Raising a 2-RDM bound without knowing the answer: 7 electrons in 8 orbitals of TiO(CN)

TiO(CN), bent to 120°. It lies in the xy plane. Bond lengths in Å: Ti–O 1.62; Ti–C 2.05. We keep 7 electrons in 8 localized ROHF/def2-SVP orbitals of the doublet, and freeze the other 36. Filled in the mean field: 1 = s(O), 2 = π(Ti–O), 3 = πz(Ti–O). Half filled: 4 = d(Ti). Empty: 5 = sd(Ti), 6 = d′(Ti), 7 = πz*(Ti–O), 8 = σ*(Ti–C).

H = Σ h_pq E_pq + ½ Σ (pq|rs)(E_pq E_rs − δ_qr E_ps), where E_pq = a_p†a_q + b_p†b_q, and a and b annihilate up and down electrons. Our bounds are for this finite model, defined by these rounded integrals, with h_pq = h_qp, (pq|rs) = (qp|rs) = (rs|pq) and all others zero. Repulsion integrals under 10 were replaced by their mean field. All energies are in millihartree.
h11 = −4364, h22 = −3713, h33 = −3712, h44 = −2292, h55 = −1951, h66 = −2283, h77 = −2567, h88 = −2231, h12 = −1, h14 = −2, h15 = 191, h18 = 113, h24 = 11, h25 = −253, h28 = 419, h37 = 502, h45 = 29, h58 = 409, h67 = 2
(11|11) = 833, (11|22) = 637, (11|33) = 635, (11|44) = 262, (11|55) = 260, (11|66) = 262, (11|77) = 359, (11|88) = 325, (22|22) = 632, (22|33) = 575, (22|44) = 325, (22|55) = 292, (22|66) = 326, (22|77) = 391, (22|88) = 369, (33|33) = 631, (33|44) = 329, (33|55) = 288, (33|66) = 328, (33|77) = 411, (33|88) = 356, (44|44) = 654, (44|55) = 385, (44|66) = 618, (44|77) = 568, (44|88) = 497, (55|55) = 304, (55|66) = 383, (55|77) = 371, (55|88) = 346, (66|66) = 639, (66|77) = 560, (66|88) = 495, (77|77) = 591, (77|88) = 485, (88|88) = 468
(12|12) = 99, (13|13) = 98, (15|15) = 13, (17|17) = 24, (18|18) = 19, (23|23) = 28, (25|25) = 27, (28|28) = 67, (37|37) = 93, (45|45) = 18, (46|46) = 14, (47|47) = 22, (48|48) = 19, (56|56) = 15, (57|57) = 10, (58|58) = 48, (67|67) = 22, (68|68) = 17, (78|78) = 16
(11|15) = −58, (11|18) = −28, (11|24) = −14, (11|25) = 80, (11|28) = −136, (11|37) = −162, (11|58) = −54, (22|15) = −33, (22|18) = −21, (22|25) = 60, (22|28) = −99, (22|37) = −101, (22|45) = −15, (22|58) = −66, (33|15) = −33, (33|18) = −21, (33|25) = 50, (33|28) = −83, (33|37) = −118, (33|58) = −60, (44|24) = 18, (44|25) = −45, (44|28) = 78, (44|37) = 96, (44|45) = −31, (44|48) = −22, (44|58) = −112, (55|25) = −17, (55|28) = 28, (55|37) = 32, (55|45) = −16, (55|58) = −54, (66|24) = 15, (66|25) = −44, (66|28) = 77, (66|37) = 93, (66|45) = −29, (66|48) = −23, (66|58) = −111, (77|24) = 11, (77|25) = −25, (77|28) = 43, (77|37) = 60, (77|45) = −22, (77|48) = −17, (77|58) = −111, (88|18) = −11, (88|25) = −21, (88|28) = 43, (88|37) = 44, (88|45) = −23, (88|48) = −18, (88|58) = −97
(12|15) = 23, (12|18) = −40, (13|17) = −47, (15|25) = −10, (15|28) = 15, (15|37) = 19, (25|28) = −34, (25|37) = −38, (25|58) = 10, (28|37) = 65, (28|58) = −14, (37|58) = −16, (45|58) = 10

We want a good lower bound on the energy E of the lowest doublet, and will compare with a trial state only at the end. The variational 2-RDM (two-electron reduced density matrix) lower bound, or bootstrap, is a semidefinite program. Its unknowns are the one- and two-body moments (expectation values), and it minimizes ⟨H⟩ under conditions that the true state meets. The moments that it finds, the minimizer, need not be those of any state. They can be taken real, and averaged over spin rotations and the changes of orbitals' signs that leave H unchanged. For an open shell, averaging over rotations makes the program smaller but the bound weaker. We start with the sum rules ⟨N⟩ = 7, ⟨E_pq N⟩ = 7⟨E_pq⟩ and ⟨S²⟩ = ¾, and with ⟨O†O⟩ ≥ 0 for every O that removes two electrons (the P condition), adds two (Q) or moves one (G). At each step we try further conditions, going on to larger ones, up to a limit, if none gains much. We shortlist them by their results, and from that list keep the cheapest that gains at least nine tenths as much as the best.

For orbital 1, say, α1 = a1†a1, β1 = b1†b1, α1′ = 1 − α1, n1 = E11, m1 = 2 − n1, q1 = n1 − 1, S1 is its spin, and s1 and d1 project on single and double occupation. Numbers are computed in floating point unless they are called proved. Proved bounds are rounded outwards. Unproved energies and gains can be off by 1 in their last digit, as we round them so that they add up. Working uses the printed numbers, an expectation value given without working uses the unrounded moments, and a 0 may be a small number rounded.

Step 1. P, Q and G give −15049.335. We show a few of the moments, rounded, in units of 10⁻⁴.
moment | meaning | minimizer
n7 | electrons in πz*(Ti–O) | 622
m3 | holes in πz(Ti–O) | 614
m2 | holes in π(Ti–O) | 510
m3n7 | holes in πz(Ti–O) times electrons in πz*(Ti–O) | 883
m2n8 | holes in π(Ti–O) times electrons in σ*(Ti–C) | 486
m2n5 | holes in π(Ti–O) times electrons in sd(Ti) | 471
S3·S7 | spin correlation of πz(Ti–O) and πz*(Ti–O) | −258
S2·S8 | spin correlation of π(Ti–O) and σ*(Ti–C) | −152
S2·S5 | spin correlation of π(Ti–O) and sd(Ti) | −79
E82E73 | electrons from π(Ti–O) to σ*(Ti–C) and from πz(Ti–O) to πz*(Ti–O) | −2468
E73² | a pair from πz(Ti–O) to πz*(Ti–O) | −2030
E52E73 | electrons from π(Ti–O) to sd(Ti) and from πz(Ti–O) to πz*(Ti–O) | 1787

Erdahl's T1 condition is ⟨O†O + OO†⟩ ≥ 0 for any sum O of products of three annihilators. The three-body terms cancel. T2 is like T1, but for products of a creator followed by two annihilators. The negative eigenvalues of the whole T1 matrix, over spin orbitals, add up to −957 in those units, with most weight on products of the orbitals 235 (18%), 347 (10%), 238 (9%) and 247 (7%). Those of T2 add up to −4539, led by 7†35 (5%), 7†25 (5%), 5†78 (3%) and 7†37 (3%).

To find the numbered tests, we scan thousands of simple inequalities at the minimizer, and pick a few that it breaks, favouring short ones with a large estimated gain.

(1) W = 5 S3·S7 − 3 S4·S7 vanishes unless πz*(Ti–O) has an unpaired electron. If only orbital 3 has one too, W ≥ −15/4, and if only 4 has, W ≥ −¾. If both have, W is ½ in the quartet and −4 or 3 in the doublets. So W ≥ −4 s7.
⟨4 s7 + 5 S3·S7 − 3 S4·S7⟩ = 4(352) + 5(−258) − 3(63) = −71, which is impossible.

(2) X = β4 + α7 − α3′ takes integer values, so X(X − 1) ≥ 0.
⟨½X(X − 1)⟩ = ⟨α3′ − α3′β4 − α3′α7 + β4α7⟩ = 307 − 75 − 307 + 52 = −23, which is impossible.

T2′ extends T2 by letting each of its two squares add its own single annihilators, on any of the same orbitals, to O. Braces limit O to some orbitals. Three sets in braces give the orbitals for each of O's three factors. Doublet or quartet limits O to that spin.
A condition's cost is its number of Lagrange multipliers: one for an equation or inequality, and r(r + 1)/2 for each spin block with r rows, which makes 6304 for P, Q and G. Its least eigenvalue is that of its matrix at the current minimizer, in the moments' units, with a row for each distinct product of operators. Its gain is the rise in the bound when we add it and solve again.
To search for good orbitals for a type of condition, we estimate the gains of many choices, solve with up to three of the most promising, and list the best. Other candidates may just take the orbitals of a numbered test. In all we solve with 12 conditions, and list 7.
condition | cost | least eigenvalue | gain
(2) alone | 1 | – | 0.065
(1) alone | 1 | – | 0.057
quartet T2 on {1,2,5,8} | 300 | −25 | 0.355
T2′ on {1,4,5,8}†{3,7}{3,7} | 416 | −43 | 0.381
quartet T1 on {1,2,3,4,5,7,8} | 630 | −33 | 0.575
quartet T2 on {2,4,5,8}†{2,5,7,8}{3,5,7,8} | 820 | −37 | 0.479
T2 on {2,3,5,7}†{3,7}{5,7,8} | 1200 | −65 | 0.759
We keep T2 on {2,3,5,7}†{3,7}{5,7,8}, and the bound rises to −15048.576.

Step 2. From here on we mostly pick moments that have changed a lot, or that a test below depends on.
moment | meaning | last minimizer | minimizer
m3q4 | holes in πz(Ti–O) times excess electrons in d(Ti) | −309 | −219
n5n7 | electrons in sd(Ti) times electrons in πz*(Ti–O) | 394 | 286
S2·S4 | spin correlation of π(Ti–O) and d(Ti) | −77 | −104
S4·S7 | spin correlation of d(Ti) and πz*(Ti–O) | 63 | 82
E73 | an electron from πz(Ti–O) to πz*(Ti–O) | 713 | 652

The negative eigenvalues of T1 add up to −963, led by 347 (14%), 247 (10%), 235 (9%) and 248 (8%). Those of T2 add up to −3678, led by 8†25 (3%), 4†37 (3%), 7†47 (3%) and 7†28 (3%).

(3) Let T = S3 + S7, the spin of πz(Ti–O) and πz*(Ti–O), and R = S − T. They must couple to spin ½, so T·S = ½(S² + T² − R²) is 0 if T² = 0, and otherwise has these ranges: T² = ¾, −¼ to ¾; T² = 2, −½ to 1. So T² − T·S ≥ 0.
⟨T·R⟩ = ⟨S1·S3 + S2·S3 + S3·S4 + S3·S5 + S3·S6 + S3·S8 + S1·S7 + S2·S7 + S4·S7 + S5·S7 + S6·S7 + S7·S8⟩ = 0 + 17 + 6 + (−9) + 0 + (−17) + 0 + (−19) + 82 + 11 + 0 + 20 = 91
With T·S = T² + T·R, ⟨T² − T·S⟩ = ⟨−T·R⟩ = −91, which is impossible.

(4) This tests the spins and occupations of πz(Ti–O), d(Ti) and πz*(Ti–O) with the T1 operators u = a3b4a7 and v = a3a4b7, writing (u,v) for ⟨u†v + vu†⟩.
(u,u) = ⟨α3β4α7 + α3′β4′α7′⟩ = ⟨α3′ − α3′β4 − α3′α7 + β4α7⟩ = 297 − 96 − 296 + 65 = −30, which is already impossible
(v,v) = ⟨α3α4β7 + α3′α4′β7′⟩ = ⟨α3′ − α3′α4 − α3′β7 + α4β7⟩ = 297 − 92 − 125 + 65 = 145
(u,v) = ⟨−a4†b7†b4a7⟩ = 55
For O = 3u − v, (O,O) = 9(−30) + 145 − 6(55) = −455, which is impossible.

We can ask that a few orbitals have a positive reduced density matrix, with only the electron numbers and spins that the other orbitals can complete. Its higher moments are new unknowns, shared with any other condition on those orbitals. A density matrix has a row for each allowed state. Higher moments are chosen to make the least eigenvalue as large as possible, even where kept conditions share them.
We solve with 14 conditions, and list 9.
condition | cost | least eigenvalue | gain
(3) alone | 1 | – | 0.097
(4) with any coefficients | 3 | −45 | 0.189
(3) for every choice of orbitals | 28 | – | 0.144
density matrix of {3,4,7} | 105 | −5.8 | 0.300
quartet T1 on {1,2,3,4,5,7,8} | 630 | −24 | 0.468
quartet T2 on {1,2,4,5,8} | 1275 | −29 | 0.638
quartet T2 on {2,4,5,7,8}†{2,5,7,8}{3,5,7,8} | 1275 | −24 | 0.435
T1 on {2,7,8}{3,5,8}{2,4,5,7} | 1396 | −88 | 0.932
T2′ on {3,7}†{4,8}{2,3,4,5,7} | 1446 | −71 | 0.351
We keep T1 on {2,7,8}{3,5,8}{2,4,5,7}, and the bound rises to −15047.644.

Step 3. The unit is now 10⁻⁵.
moment | meaning | last minimizer | minimizer
S1·S5 | spin correlation of s(O) and sd(Ti) | −69 | −86
S2·S4 | spin correlation of π(Ti–O) and d(Ti) | −1044 | −349
S3·S4 | spin correlation of πz(Ti–O) and d(Ti) | 56 | −422
S6·S7 | spin correlation of d′(Ti) and πz*(Ti–O) | 0 | 72
E82E37 | electrons from π(Ti–O) to σ*(Ti–C) and from πz*(Ti–O) to πz(Ti–O) | 6039 | 5848

The negative eigenvalues of T1 add up to −3177, led by 235 (16%), 247 (8%), 248 (4%) and 345 (4%). Those of T2 add up to −17413, led by 7†37 (4%), 8†28 (3%), 8†25 (3%) and 8†35 (2%).

(5) The spin of sd(Ti) can couple to s(O) only while that holds one electron, and S1·S5 is −¾ in a singlet and ¼ in a triplet. So S1·S5 ≥ −¾ s1.
⟨¾ s1 + S1·S5⟩ = ¾(83) + (−86) = −23.75, which is impossible.

(6) While d′(Ti) holds one electron, the other orbitals have spin 0 or 1, to make ½ in all. Then S6·S = ½(S² + S6² − (S − S6)²) is ¾ or −¼. So S6·S ≤ ¾ s6.
⟨S6·S⟩ = ⟨¾ s6 + S1·S6 + S2·S6 + S3·S6 + S4·S6 + S5·S6 + S6·S7 + S6·S8⟩ = ¾(416) + 0 + 39 + 51 + 1 + 50 + 72 + 5 = 530
⟨¾ s6 − S6·S⟩ = ¾(416) − 530 = −218, which is impossible.

We solve with 22 conditions, and list 12. From a long list like this one we also drop some at random, but never the best of all.
condition | cost | least eigenvalue | gain
(6) alone | 1 | – | 0.037
(6) for every choice of orbitals | 8 | – | 0.037
density matrix of {1,5} | 15 | −8.6 | 0.032
(5) for every choice of orbitals | 56 | – | 0.007
quartet T2 on {1,2,5,8} | 300 | −65 | 0.216
quartet T2 on {1,2,4,5,8} | 1275 | −106 | 0.289
quartet T2 on {1,2,5,8}†{1,3,4,5,7,8}{2,3,4,5,7,8} | 3570 | −130 | 0.336
quartet T2 on {1,2,4,5,6,8} | 4095 | −107 | 0.291
T1 on {1,2,5}{1,2,3,4,7,8}{2,3,4,5,7,8} | 4774 | −95 | 0.278
T1 on {1,2,3,5,7}{1,2,3,5,8}{1,3,4,5,8} | 5481 | −120 | 0.377
T1 on {1,2,3,4,5,7,8} | 6958 | −126 | 0.427
quartet T2 on {1,2,3,5,7,8}†{1,3,4,5,7,8}{2,3,4,5,7,8} | 8001 | −139 | 0.405
We keep T1 on {1,2,3,4,5,7,8}, and the bound rises to −15047.217.

Step 4.
moment | meaning | last minimizer | minimizer
d5 | sd(Ti) doubly occupied | 605 | 491
m1 | holes in s(O) | 233 | 186
S1·S8 | spin correlation of s(O) and σ*(Ti–C) | −15 | −10
S2·S4 | spin correlation of π(Ti–O) and d(Ti) | −349 | −277
E52E82 | electrons from π(Ti–O) to sd(Ti) and from π(Ti–O) to σ*(Ti–C) | 6262 | 6413

The negative eigenvalues of T1 add up to −1268, led by 268 (10%), 367 (9%), 267 (7%) and 256 (7%). Those of T2 add up to −12336, led by 7†37 (4%), 8†28 (3%), 3†37 (3%) and 7†38 (3%).

(7) The spin of s(O) can't pair fully with sd(Ti) and σ*(Ti–C) at once. They have spin j ≤ 1, and its product with a spin ½ is at least −(j + 1)/2. So S1·(S5 + S8) ≥ −s1.
⟨s1 + S1·S5 + S1·S8⟩ = 60 + (−75) + (−10) = −25, which is impossible.

condition | cost | least eigenvalue | gain
(7) alone | 1 | – | 0.010
density matrix of {1,5,8} | 105 | −2.5 | 0.068
T1 on {2,6}{5,7,8}{3,4,6,7,8} | 1456 | −91 | 0.024
quartet T2 on {1,2,3,5,7,8}†{1,3,4,5,7,8}{2,3,4,5,7,8} | 8001 | −46 | 0.222
quartet T2 on {1,2,3,4,5,7,8} | 10878 | −46 | 0.238
T2′ on {1,2,3,5,8}†{1,5,7,8}{2,3,5,7,8} | 16513 | −436 | 1.164
We keep T2′ on {1,2,3,5,8}†{1,5,7,8}{2,3,5,7,8}, and the bound rises to −15046.053.

Step 5. The unit is now 10⁻⁴.
moment | meaning | last minimizer | minimizer
n6 | electrons in d′(Ti) | 43 | 104
q4 | excess electrons in d(Ti) | −234 | −154
s4 | d(Ti) singly occupied | 9765 | 9844
E73 | an electron from πz(Ti–O) to πz*(Ti–O) | 650 | 674
E82E37 | electrons from π(Ti–O) to σ*(Ti–C) and from πz*(Ti–O) to πz(Ti–O) | 580 | 538

The negative eigenvalues of T1 add up to −137, led by 347 (13%), 267 (10%), 367 (9%) and 236 (8%). Those of T2 add up to −1033, led by 7†37 (5%), 6†37 (3%), 7†38 (3%) and 3†37 (2%).

condition | cost | least eigenvalue | gain
density matrices of {2,4,5,8} and {3,4,5,7} | 1888 | −0.20 | 0.160
T2′ on {2,3,4,5,6,7,8}†{3,7}{3,4,6,7} | 5481 | −16 | 0.029
all of T1 | 15792 | −12 | 0.035
T2 on {1,2,3,4,5,7,8}†{2,3,7}{1,2,3,5,7,8} | 21525 | −20 | 0.214
T2′ on {1,2,3,4,5,7,8}†{2,3,4,7}{1,2,5,7,8} | 42651 | −44 | 0.799
T2 on {1,2,3,4,5,7,8}†{1,3,5,7,8}{2,3,4,7,8} | 50239 | −46 | 0.476
We keep T2′ on {1,2,3,4,5,7,8}†{2,3,4,7}{1,2,5,7,8}, and the bound rises to −15045.254.

We stop here, at our limit of five steps.

How much is still missing? The bound has risen by 4.081, while the sum of T2's negative eigenvalues, in units of 10⁻⁴, has gone from −4539 to −147. But that sum can't see what T2 itself misses, so a small one doesn't mean a small gap. To know, we need an upper bound.
A configuration lists the number of electrons in each orbital. The upper bound comes from a trial state, here the lowest doublet eigenvector, at −15044.840. Its main configurations, with their weights rounded down, are 22210000 94.5%, 21110011 1.4%, 22010020 0.86%, 21111010 0.83%, 22110010 0.58%, 21211000 0.32%. So the gap was 4.495 and is now 0.414, with 91% of it closed.

These five additions cost 68718. Leaving out each addition in turn would lose 0.000, 0.000, 0.032, 0.032 and 0.799. So T1 on {2,7,8}{3,5,8}{2,4,5,7}, for one, could now be dropped. For comparison, P, Q and G would leave 2.833 with all of T1 at a cost of 15792, or 0.189 with all of T2′ at a cost of 164856.

For the member of the multiplet with Sz = S, which S₊ annihilates, instead of the average over rotations, P, Q and G alone would cost 18200 and leave an energy gap of 3.343.

For the conditions that we kept, the Lagrange multipliers write H as a constant plus terms with nonnegative expectation values (a sum-of-squares certificate, too long to print). Rounding them and the trial state, checking in exact arithmetic and rounding the result outwards proves −15045.255 ≤ E ≤ −15044.840.
Evaluating the certificate in the trial state shows where the remaining gap is, rounded so as to add up: 0.026 in P, 0.051 in Q, 0.035 in G, 0.097 in T1 on {1,2,3,4,5,7,8}, 0.021 in T2′ on {1,2,3,5,8}†{1,5,7,8}{2,3,5,7,8} and 0.184 in T2′ on {1,2,3,4,5,7,8}†{2,3,4,7}{1,2,5,7,8}. The other conditions have under 0.001 each.